Gap of an XYZ ferromagnet at its factorizing field on the square lattice

Spins ½ sit on the square lattice (each site has 4 neighbours). H sums a term h over the bonds: P + (3/2)Q, where P projects on 2|↑↑⟩ − 3|↓↓⟩ and Q on the singlet. Bound the least nonzero level Δ in the limit of large tori.

All bounds are rounded outwards (lower ones down, upper ones up). The percentage width comes from the printed bounds.

In Pauli matrices, h = 5/8 − (63/104)XX′ − (15/104)YY′ − (1/8)ZZ′ − (5/52)(Z + Z′). The two uniform products of |↑⟩ ± (√6/3)|↓⟩ have zero energy, and overlap by 1/5 per site.

Upper bounds. Call one ground state's spin 0 and the orthogonal spin 1. Then h gives 01 the energy 63/52 and 11 the energy 1/13, with amplitude −15/52 for 01 ↔ 10 and −√6/13 for 01 ↔ 11. Waves of a few flips become orthogonal to both ground states on large tori. One flip spread evenly over all sites costs 4 × 12/13 = 48/13. The normalized uniform waves of one flip and two on bonds have the matrix [[48/13,−4√3/13], [−4√3/13,191/26]], whose lowest level gives Δ ≤ 3.62. Bloch waves of all configurations within 1, 2 moves of one flip (3, 13 per cell, 0.04 s) give 3.62, 3.61, and 97.4% of the best one's weight is on single flips. Allowing up to 5 moves gains nothing in the first 3 digits.

Lower bounds come from H² ≥ γH. In H², products of disjoint bonds are ≥ 0, and adjacent ones obey {h,h′} ≥ −c(h + h′), with c set by the worse parity sector of three spins:
on ↓↑↑, ↑↓↑, ↑↑↓, ↓↓↓: h + h′ = [[55,−39,0,−24], [−39,78,−39,0], [0,−39,55,−24], [−24,0,−24,72]]/52, {h,h′} = [[1248,−2145,2097,−1800], [−2145,3042,−2145,1872], [2097,−2145,1248,−1800], [−1800,1872,−1800,2592]]/2704, c = 0.2969 ≤ 0.297
Also h ≤ h² ≤ (3/2)h. So each bond is left with γ = 1 − 6 × 0.297 ≈ −0.78, which proves nothing.

Knabe's argument squares the star of bonds at each site, which counts each adjacent pair once and each h² twice. The star of 4 has gap ≥ 1.062 (a root of 2704x⁴ − 32760x³ + 134705x² − 215310x + 112536). Then each bond is left with γ = 1.062 + 1.062 − 3/2, and Δ ≥ 0.624.
The squares of bonds have gap ≥ 1.535 (a root of 338x³ − 3211x² + 9026x − 7512). Square each instead, correct the count of h², and pay c for the adjacent pairs left over. Then each bond is left with γ = 2 × 1.535 − 3/2 − 2 × 0.297, and Δ ≥ 0.976.

A semidefinite program instead splits H² − γH, sharing out its nearby products and each P and Q among clusters so that every cluster's operator is ≥ 0:
clusters added | shapes so far | unknown weights | Δ ≥ | seconds
three connected sites | 2 | 4 | fails (≈ −0.43) | 0.01
a site with its neighbours and all their mutual bonds | 3 | 8 | 0.973 | 0.04
loops of 4 sites | 4 | 12 | 1.93 | 0.05
all connected sets of 4 | 8 | 39 | 2.01 | 0.09
all connected sets of 5 | 19 | 165 | 2.63 | 0.3
two loops with a common bond, up to 7 sites | 20 | 179 | 3.17 | 0.4
Without the products of disjoint bonds, the last row would give 0.973.

So 3.17 ≤ Δ ≤ 3.61, a width of 12% of the upper bound.